³³P in the s1/2–d3/2–f7/2 shell model with a surface delta force, spin 11/2

³³P is modelled as one proton and four neutrons outside an inert ²⁸Si core, in the finite basis of the orbits 1s1/2, 0d3/2 and 0f7/2 at ε = 0, 1.3 and 3.6 MeV. They interact only through the surface delta force −4πA δ(Ω₁₂), with all radial integrals set to 1 and A = 0.5 MeV. Bound E, the lowest of the 188 levels with spin I = 11/2 and either parity.

Bounds are rounded outwards (lower ones down, upper ones up). Gaps come from the printed numbers.

Some diagonal elements of the interaction V, in MeV:
d3/2–d3/2, J = 0…3: −1.00, −0.60, −0.20, −0.60
d3/2–f7/2, J = 2…5: −1.71, −0.57, −0.38, −0.73 (T = 0) and 0, −0.19, 0, −0.61 (T = 1)
f7/2–f7/2, J = 0…7: −2.00, −1.05, −0.48, −0.49, −0.23, −0.47, −0.12, −0.82
Between J = 0 pairs in s1/2, d3/2, f7/2, V ≈ [−0.50, −0.71, −1.00; −0.71, −1.00, −1.41; −1.00, −1.41, −2.00].

Average over all determinants of protons (s1/2)¹, neutrons (s1/2)² (d3/2)². Pair counts times means of the unrounded V, isospin 0 then 1, are 1.5·(−0.500) + 1.5·(−0.500) for s1/2–s1/2, 1·(−0.750) + 5·(−0.250) for s1/2–d3/2 and 1·(−0.333) for d3/2–d3/2. With Σε = 2.6, this centroid, taken without regard to spin, is −1.23.

H is the sum over 10 pairs of V + (ε₁ + ε₂)/4, whose lowest eigenvalues, with their (J, T), are at least −2.441 (0⁺, 1), −1.497 (1⁺, 0), −0.612 (1⁺, 0) and −0.490 (2⁻, 0). So E ≥ 10·(−2.441) ≥ −24.41. By Sasaki's bound one pair state holds at most (5 − 1)/2 = 2 pairs, so filling the multiplets gives E ≥ 6·(−2.441) + 4·(−1.497) ≥ −20.64.

Minimizing ⟨H⟩ over two-body density matrices that obey necessary conditions gives a lower bound. Coupled to good angular momentum, the matrix has 47 entries, with ⟨I²⟩ = 143/4 (which fixes the spin only on average) and ⟨T²⟩ ≥ 15/4. D, Q and G require ⟨O†O⟩ ≥ 0 for O = aa, a†a† and a†a, and T1 and T2 require ⟨O†O + OO†⟩ ≥ 0 for a†a†a† and a†a†a, in blocks labelled by the rank, parity and isospin of O. Where a row's optimum clearly violates a block not yet imposed, one is named. The last row gives up isospin averaging, to fix exactly Z = 1 valence proton.
conditions | blocks, largest size | E ≥ | gap | violated eigenvalue | time
D | 18, 4 | −13.93 | 399% | G(1⁺, 0): −1.4 | 20 ms
DQ | 36, 4 | −13.93 | 399% | G(1⁺, 0): −1.4 | 30 ms
DG | 42, 5 | −3.23 | 93% | T2(1/2⁺, 1/2): −0.075 | 30 ms
DQG | 60, 5 | −3.23 | 93% | T2(1/2⁺, 1/2): −0.075 | 40 ms
+T1 | 93, 13 | −3.23 | 93% | T2(1/2⁺, 1/2): −0.075 | 90 ms
+T2 | 132, 38 | −2.28 | 66% | – | 0.4 s
+sharp Z | 144, 76 | −1.16 | 34% | – | 5 s
From above, diagonalization in the better parity sector (264 states, 20 ms) gives 0.03. So −1.16 ≤ E ≤ 0.03 MeV, with the lower bound from the +sharp Z row, whose own certificate isn't printed. Gaps to that upper bound are shares of 3.50 MeV, the depth of V's lowest eigenvalue.

In the trial state, the DQG certificate's squares make up its gap of 3.26 MeV (G 66%, D 34%). Of its 24 G blocks, these matter most. Listed, from unrounded values, are the lowest eigenvalue at the DQ optimum, the MeV lost if the block is dropped, its squares' value in the trial state, and the main transitions in its leading square.
block | eigenvalue | loss | value | transitions
(1⁺, 0) | −1.43 | 3.1 | 1.21 | 50% d3/2→s1/2, 21% d3/2→d3/2, 15% f7/2→f7/2
(2⁺, 0) | −0.80 | 0.43 | 0.25 | 77% d3/2→s1/2, 23% s1/2→d3/2
(2⁻, 0) | −0.16 | 0.32 | 0.12 | 89% f7/2→d3/2, 11% d3/2→f7/2
(3⁻, 0) | −0.25 | 0.22 | 0.26 | 63% f7/2→s1/2, 18% f7/2→d3/2, 12% s1/2→f7/2
(1⁺, 1) | −0.18 | 0.025 | 0.15 | 92% f7/2→f7/2
(3⁺, 0) | −0.48 | 0.011 | 0.14 | 100% f7/2→f7/2

The orbits' occupations (uncertified), and the number of pairs in the fullest J = 0 isotriplet:
optimum | s1/2 | d3/2 | f7/2 | pairs
DQ | 1.90 | 1.29 | 1.81 | 7.50
DQG | 1.87 | 1.79 | 1.34 | 1.82
+T1 | 1.87 | 1.79 | 1.34 | 1.82
+T2 | 2.01 | 1.79 | 1.20 | 1.65
diagonalization | 2.66 | 1.22 | 1.12 | 1.32

With ⟨H⟩ ≤ 0.03 added, the last rung proves that the lowest state has, on average, 0.84 to 2.91 nucleons in s1/2, 0.68 to 3.05 in d3/2 and 0.61 to 2.16 in f7/2. So s1/2 holds at least 0.09 fewer than the 3 of simple filling.